The quantum defect of the 1s nd series around a charge 6 with an inner particle of mass 20 and charge −1

In atomic units and in the continuum, with a fixed centre, H = p₁²/40 + p₂²/2 − 6/r₁ − 6/r₂ + 1/r₁₂. Write its levels with L = 2 and even parity as −360 + εₙ, for n = 3, 4, …, and bound εₙ.

Final and intermediate bounds are rounded outwards (lower ones down, upper ones up), with their coefficients rounded in the safe direction. Gaps come from the printed bounds.

1. Projection. Let P put particle 1 in e^(−120r), at −360. States orthogonal to P lie above −90 − 18 = −108 even without repulsion. As ⟨r₁²⟩ = 1/4800 ≤ 0.0145², Pr₁₂P ≤ √(r² + 0.0145²)P, with r = r₂. By Cauchy–Schwarz 1/r₁₂ ≥ P(Pr₁₂P)⁻¹P, so the εₙ lie above the d levels of V = −6/r + 1/√(r² + 0.0145²).

2. Tangents. With y = r/0.0145, the repulsion is 0.0145f(y)/r², where f = y²/√(1 + y²). Its slope y(y² + 2)/(1 + y²)^(3/2) rises until y = √2 and then stays above 1, so f lies above its tangents of slope at most 1, whose coefficients are rounded down here. Each gives a Coulomb potential with a 1/r² term, which is solved by lowering ℓ and n by some δ. The rows include the best of six tangents tried.
At y = 8/15, the line 0.836y − 0.196 gives V ≥ −5.164/r − 0.00285/r², δ = 2.5 − √(2.5² − 0.0057) ≤ 0.00115 and ε₃ ≥ −5.164²/(2·2.99885²) ≥ −1.48264.
At y = 3/4, the line 0.984y − 0.288 gives V ≥ −5.016/r − 0.00418/r², δ = 2.5 − √(2.5² − 0.00836) ≤ 0.00168 and ε₃ ≥ −5.016²/(2·2.99832²) ≥ −1.39936.
At y² = (√5 − 1)/2, the line y − 0.301 gives V ≥ −5/r − 0.00437/r², δ = 2.5 − √(2.5² − 0.00874) ≤ 0.00175 and ε₃ ≥ −5²/(2·2.99825²) ≥ −1.39052.

3. Trial states. The cloud of e^(−120r) has the potential 1/r − (120 + 1/r)e^(−240r) < 1/r. So outer orbitals of charge 5 give εₙ ≤ −25/(2n²), by min–max. In particular ε₃ ≤ −25/18 ≤ −1.38888.

Result: −1.39052 ≤ ε₃ ≤ −1.38888. Relative to the fully screened binding energy, 25/18, the gaps are 6.8% (slope 0.836), 0.75% (slope 0.984) and 0.12% (slope 1). Higher up, with the best of these lines each time:
−0.78194 ≤ −5²/(2·3.99825²) ≤ ε₄ ≤ −25/32 = −0.78125
−0.50036 ≤ −5²/(2·4.99825²) ≤ ε₅ ≤ −1/2 = −0.5
−0.25523 ≤ −5²/(2·6.99825²) ≤ ε₇ ≤ −25/98 ≤ −0.25510
−0.0312555 ≤ −5²/(2·19.99825²) ≤ ε₂₀ ≤ −1/32 = −0.03125
Every member's quantum defect lies between 0 and 0.00175.

Second case. With a fixed centre, H = p₁²/40 + p₂²/2 − 8/r₁ − 8/r₂ + 1/r₁₂. Write its levels with L = 2 and even parity as −640 + εₙ, for n = 3, 4, …, and bound εₙ.

1. Projection. Let P put particle 1 in e^(−160r), at −640. States orthogonal to P lie above −160 − 32 = −192 even without repulsion. As ⟨r₁²⟩ = 3/25600 ≤ 0.0109², Pr₁₂P ≤ √(r² + 0.0109²)P, with r = r₂. By Cauchy–Schwarz 1/r₁₂ ≥ P(Pr₁₂P)⁻¹P, so the εₙ lie above the d levels of V = −8/r + 1/√(r² + 0.0109²).

2. Tangents. With y = r/0.0109, the repulsion is 0.0109f(y)/r², where f = y²/√(1 + y²).
At y = 8/15, the line 0.836y − 0.196 gives V ≥ −7.164/r − 0.00214/r², δ = 2.5 − √(2.5² − 0.00428) ≤ 0.000857 and ε₃ ≥ −7.164²/(2·2.999143²) ≥ −2.85291.
At y = 3/4, the line 0.984y − 0.288 gives V ≥ −7.016/r − 0.00314/r², δ = 2.5 − √(2.5² − 0.00628) ≤ 0.00126 and ε₃ ≥ −7.016²/(2·2.99874²) ≥ −2.73698.
At y² = (√5 − 1)/2, the line y − 0.301 gives V ≥ −7/r − 0.00329/r², δ = 2.5 − √(2.5² − 0.00658) ≤ 0.00132 and ε₃ ≥ −7²/(2·2.99868²) ≥ −2.72462.

3. Trial states. The cloud of e^(−160r) has the potential 1/r − (160 + 1/r)e^(−320r) < 1/r. So outer orbitals of charge 7 give εₙ ≤ −49/(2n²), by min–max. In particular ε₃ ≤ −49/18 ≤ −2.72222.

Result: −2.72462 ≤ ε₃ ≤ −2.72222. Relative to the fully screened binding energy, 49/18, the gaps are 4.8% (slope 0.836), 0.54% (slope 0.984) and 0.088% (slope 1). Higher up, with the best of these lines each time:
−1.5323 ≤ −7²/(2·3.99868²) ≤ ε₄ ≤ −49/32 ≤ −1.5312
−0.98052 ≤ −7²/(2·4.99868²) ≤ ε₅ ≤ −49/50 = −0.98
−0.50019 ≤ −7²/(2·6.99868²) ≤ ε₇ ≤ −1/2 = −0.5
−0.0612581 ≤ −7²/(2·19.99868²) ≤ ε₂₀ ≤ −49/800 = −0.06125
Every member's quantum defect lies between 0 and 0.00132.

Third case. With a fixed centre, H = p₁²/40 + p₂²/2 − 12/r₁ − 12/r₂ + 1/r₁₂. Write its levels with L = 2 and even parity as −1440 + εₙ, for n = 3, 4, …, and bound εₙ.

1. Projection. Let P put particle 1 in e^(−240r), at −1440. States orthogonal to P lie above −360 − 72 = −432 even without repulsion. As ⟨r₁²⟩ = 1/19200 ≤ 0.00722², Pr₁₂P ≤ √(r² + 0.00722²)P, with r = r₂. By Cauchy–Schwarz 1/r₁₂ ≥ P(Pr₁₂P)⁻¹P, so the εₙ lie above the d levels of V = −12/r + 1/√(r² + 0.00722²).

2. Tangents. With y = r/0.00722, the repulsion is 0.00722f(y)/r², where f = y²/√(1 + y²).
At y = 8/15, the line 0.836y − 0.196 gives V ≥ −11.164/r − 0.00142/r², δ = 2.5 − √(2.5² − 0.00284) ≤ 0.000569 and ε₃ ≥ −11.164²/(2·2.999431²) ≥ −6.92679.
At y = 3/4, the line 0.984y − 0.288 gives V ≥ −11.016/r − 0.00208/r², δ = 2.5 − √(2.5² − 0.00416) ≤ 0.000833 and ε₃ ≥ −11.016²/(2·2.999167²) ≥ −6.74554.
At y² = (√5 − 1)/2, the line y − 0.301 gives V ≥ −11/r − 0.00218/r², δ = 2.5 − √(2.5² − 0.00436) ≤ 0.000873 and ε₃ ≥ −11²/(2·2.999127²) ≥ −6.72614.

3. Trial states. The cloud of e^(−240r) has the potential 1/r − (240 + 1/r)e^(−480r) < 1/r. So outer orbitals of charge 11 give εₙ ≤ −121/(2n²), by min–max. In particular ε₃ ≤ −121/18 ≤ −6.72222.

Result: −6.72614 ≤ ε₃ ≤ −6.72222. Relative to the fully screened binding energy, 121/18, the gaps are 3.0% (slope 0.836), 0.35% (slope 0.984) and 0.058% (slope 1). Higher up, with the best of these lines each time:
−3.7830 ≤ −11²/(2·3.999127²) ≤ ε₄ ≤ −121/32 ≤ −3.7812
−2.42085 ≤ −11²/(2·4.999127²) ≤ ε₅ ≤ −121/50 = −2.42
−1.23501 ≤ −11²/(2·6.999127²) ≤ ε₇ ≤ −121/98 ≤ −1.23469
−0.151264 ≤ −11²/(2·19.999127²) ≤ ε₂₀ ≤ −121/800 = −0.15125
Every member's quantum defect lies between 0 and 0.000873.